Two-mode Rabi model: bounds on ⟨a†a⟩

A doublet (σz = ±1, σ₊ = σ₋† = |↑⟩⟨↓|) couples to untruncated oscillators a and b. In units of a's quantum,
H = a†a + b†b + σz + 0.25(ab + a†b†)(σ₊ + σ₋).
Enclose ⟨a†a⟩ in the lowest of the states that H connects to |0,0,↓⟩ (no quanta in a, none in b).

Bounds, which may include a small safety margin, are rounded outwards (lower ones down, upper ones up), and pivots are rounded down. Widths come from the printed numbers.

abσ₊ annihilates |0,0,↓⟩, and a†b†σ₊ and a†b†σ₋ alternately generate |0,0,↓⟩, |1,1,↑⟩, |2,2,↓⟩, |3,3,↑⟩, |4,4,↓⟩, …. In this chain d(n) = ⟨n|H|n⟩ and β(n) = ⟨n−1|H|n⟩², counting sites from 0.
|2j,2j,↓⟩: d(2j) = 2j + 2j − 1 = 4j − 1, β(2j) = 0.0625(2j)².
|2j+1,2j+1,↑⟩: d(2j+1) = (2j+1) + (2j+1) + 1 = 4j + 3, β(2j+1) = 0.0625(2j+1)².
Thus d = −1, 3, 3, 7, 7, 11, 11, 15, … and β = 0, 0.0625, 0.25, 0.5625, 1, 1.5625, 2.25, 3.0625, ….

The lowest state is a trial state for H + εa†a, whose lowest level therefore obeys E(ε) ≤ E(0) + ε⟨a†a⟩. So E(0) is needed from above, and E(±ε) from below. The state ψ = (100, −6, 1) has Σψ² = 10037 and Σdψ² = −10000 + 108 + 3 = −9889, and the links subtract 2(600√0.0625 + 6√0.25) ≥ 306, so ⟨H⟩ ≤ (−9889 − 306)/10037 ≤ −1.0157. Its own value of a†a, (36 + 2)/10037 ≈ 0.00379, is no bound.

For ε = 0.05, d(2j) = 4.1j − 1 and d(2j+1) = 4.1j + 3.05. For any weight q > 0, a link can lower the energy by at most qψ(n)² + (β/q)ψ(n−1)², by a completed square. So H ≥ diag R, with R(n) = d(n) − q(n) − β(n+1)/q(n+1) and q(0) = 0. The weights q(2j) = 1.25(2j) and q(2j+1) = 1.25(2j+1) give
R(2j) = 4.1j − 1 − 1.25(2j) − 0.05(2j+1) = 1.5j − 1.05,
R(2j+1) = 4.1j + 3.05 − 1.25(2j+1) − 0.05(2j+2) = 1.5j + 1.7.
Beyond site 3, R(n) ≥ R(4) = 1.95 ≥ x = −1.0158, so there the pivots of H − x, eliminated inwards by p(n) = d(n) − x − β(n+1)/p(n+1), are at least q(n). From q(4) = 5, rounding down:
p(3): 8.1658 − 1/5 → 7.9658
p(2): 4.1158 − 0.5625/7.9658 → 4.0451
p(1): 4.0658 − 0.25/4.0451 → 4.0039
p(0): 0.0158 − 0.0625/4.0039 → 0.0001
All are positive, so E(0.05) ≥ −1.0158.

For ε = −0.05, d(2j) = 3.9j − 1 and d(2j+1) = 3.9j + 2.95. The same q gives R(2j) = 1.3j − 1.05 and R(2j+1) = 1.3j + 1.6. Beyond site 3, R(n) ≥ R(4) = 1.55 ≥ x = −1.0162, and from q(4) = 5:
p(3): 7.8662 − 1/5 → 7.6662
p(2): 3.9162 − 0.5625/7.6662 → 3.8428
p(1): 3.9662 − 0.25/3.8428 → 3.9011
p(0): 0.0162 − 0.0625/3.9011 → 0.0001
So E(−0.05) ≥ −1.0162.

Hence ⟨a†a⟩ ≥ (−1.0158 + 1.0157)/0.05 = −0.002 (which is trivial) and ⟨a†a⟩ ≤ (−1.0157 + 1.0162)/0.05 = 0.01. With more digits in the energies, and ⟨a†a⟩ ≈ 0.00411 as the scale:
last site kept | ε | lower | upper | width/⟨a†a⟩
1 | ±0.1 | −0.0001 | 0.0082 | 2.0
1 | ±0.01 | −0.036 | 0.044 | 19
1 | ±0.001 | −0.40 | 0.40 | 195
3 | ±0.1 | 0.00400 | 0.00424 | 0.058
3 | ±0.01 | 0.004091 | 0.004138 | 0.011
3 | ±0.001 | 0.00399 | 0.00424 | 0.061
5 | ±0.1 | 0.00400 | 0.00424 | 0.058
5 | ±0.01 | 0.004103 | 0.004126 | 0.0056
5 | ±0.001 | 0.0041132 | 0.0041157 | 6.1e-4

The curvature −E″(0) ≈ 0.0023 adds about 0.0023|ε| to the width at small ε, while errors in the energies are divided by |ε|. From the row with last site 5 and ε = ±0.001, 0.0041132 ≤ ⟨a†a⟩ ≤ 0.0041157.